Quantum bond vibrations in an acyclic C₁₃H₁₅ skeleton

In a Su–Schrieffer–Heeger model without Coulomb terms, 13 π electrons in all, each of spin ½, move on 13 carbon atoms, bonded along 1–2–3–4–5–6–7–8, 3–13, 5–10–11, 6–9, 10–12. The one-electron matrix h has −t on each of the 12 bonds, and each t is the coordinate of its own untruncated oscillator, with the potential (t − 1)²/κ and the quantum ω. In units of an unstrained bond's hopping, κ = 0.8 and ω = 0.1. Enclose the ground energy E, counted from the free oscillators' zero-point energy.

Bounds are rounded outwards (lower ones down, upper ones up), and both terms of a bond's energy are rounded so as to lower it. The tables' gaps come from the printed numbers.

At t = 1, det(x + h) = x(x¹² − 12x¹⁰ + 51x⁸ − 94x⁶ + 74x⁴ − 23x² + 2). The occupied Hückel levels are −2.243, −1.797, −1.523, −0.903, −0.685, −0.373, 0, the last singly, which before rounding give −15.045. A Lewis structure that doubles 1–2, 3–13, 4–5, 6–9, 7–8, 10–12, at t = 1.8, gives E ≤ −6·2.8 = −16.8.

At any geometry the electrons' energy is at least −tr|X|, with X = h − μ, and tr|X| ≤ tr(A + XA⁻¹X)/2 for every matrix A > 0. That is quadratic in the t's, so H lies above a set of softened harmonic oscillators. For μ = 0 and a diagonal A, each atom adds −A/2. A bond gains −ct², with c the mean of 1/A on its two atoms, and its ground energy is −c/(1 − κc) + (ω/2)(√(1 − κc) − 1).
A = 2.2, as in McClelland's bound, gives E ≥ −13·1.1 − 12(0.7143 + 0.0102) = −22.994. Better, take A = 1.7 on the six atoms with one bond, 2.2 on the three atoms with two bonds and 2.7 on the four atoms with three bonds:
two bonds of type 1–2: c = 195/374, 1 − κc = 109/187, energy −0.8945 − 0.0119
four bonds of type 1–3: c = 220/459, 1 − κc = 283/459, energy −0.7774 − 0.0108
four bonds of type 2–3: c = 245/594, 1 − κc = 199/297, energy −0.6156 − 0.0091
two bonds of type 3–3: c = 10/27, 1 − κc = 19/27, energy −0.5264 − 0.0081
So E ≥ −(6·1.7 + 3·2.2 + 4·2.7)/2 − 2·0.9064 − 4·0.7882 − 4·0.6247 − 2·0.5345 = −22.3334.

From above, relaxing the bonds to t = 1 + κp, with p the bond order, moves the levels to −3.20, −2.63, −2.33, −1.59, −1.29, −0.80, 0, at an elastic cost of 4.380. From the unrounded levels, that determinant gives E ≤ −19.322, and mixing in states with one phonon and one electron–hole pair gives E ≤ −19.358 (30 ms). The tables give upper minus lower bound relative to the upper bound's gain over Hückel, here 4.313. The choice A = |X|, with μ at the Fermi level, makes the inequality exact at one geometry, but here μ lies on the half-filled level, so |X| is singular. The first two rows are worked above, and the last bound is a separate certificate with a full matrix A.
A | E ≥ | gap
a number | −22.994 | 84%
by number of bonds | −22.3334 | 69%
optimized (80 ms) | −19.766 | 9.5%

The optimized A leaves frequencies of 0.08, 0.58, 0.61, 0.65, 0.69, 0.69, 0.72, 0.76, 0.78, 0.82, 0.82, 0.83 times ω. Against the determinant it loses 0.444, 55% of that in the potential's minimum and 45% in zero-point energy, while the phonon admixture gains 0.036. Uncertified:
bonds | relaxed t | mean t in the lower bound
1–2, 7–8 | 1.76 | 1.75
2–3, 6–7 | 1.26 | 1.26
3–4 | 1.29 | 1.30
3–13 | 1.70 | 1.69
4–5 | 1.67 | 1.65
5–6 | 1.27 | 1.27
5–10 | 1.24 | 1.24
6–9 | 1.71 | 1.70
10–11, 10–12 | 1.54 | 1.53

one change | range of relaxed t | E ≥, optimized A | E ≤ | gap
ω = 0.03 | as above | −19.626 | −19.333 | 6.8%
ω = 0.3 | as above | −20.150 | −19.422 | 17%
ω = 0.5 | as above | −20.514 | −19.478 | 23%
ω = 1 | as above | −21.359 | −19.592 | 39%
κ = 0.1 | 1.04 to 1.09 | −15.655 | −15.574 | 15%
κ = 0.2 | 1.07 to 1.18 | −16.238 | −16.105 | 13%
κ = 0.3 | 1.10 to 1.28 | −16.821 | −16.640 | 11%
κ = 1.2 | 1.33 to 2.15 | −22.163 | −21.577 | 9.0%
κ = 1.5 | 1.38 to 2.44 | −23.983 | −23.263 | 8.8%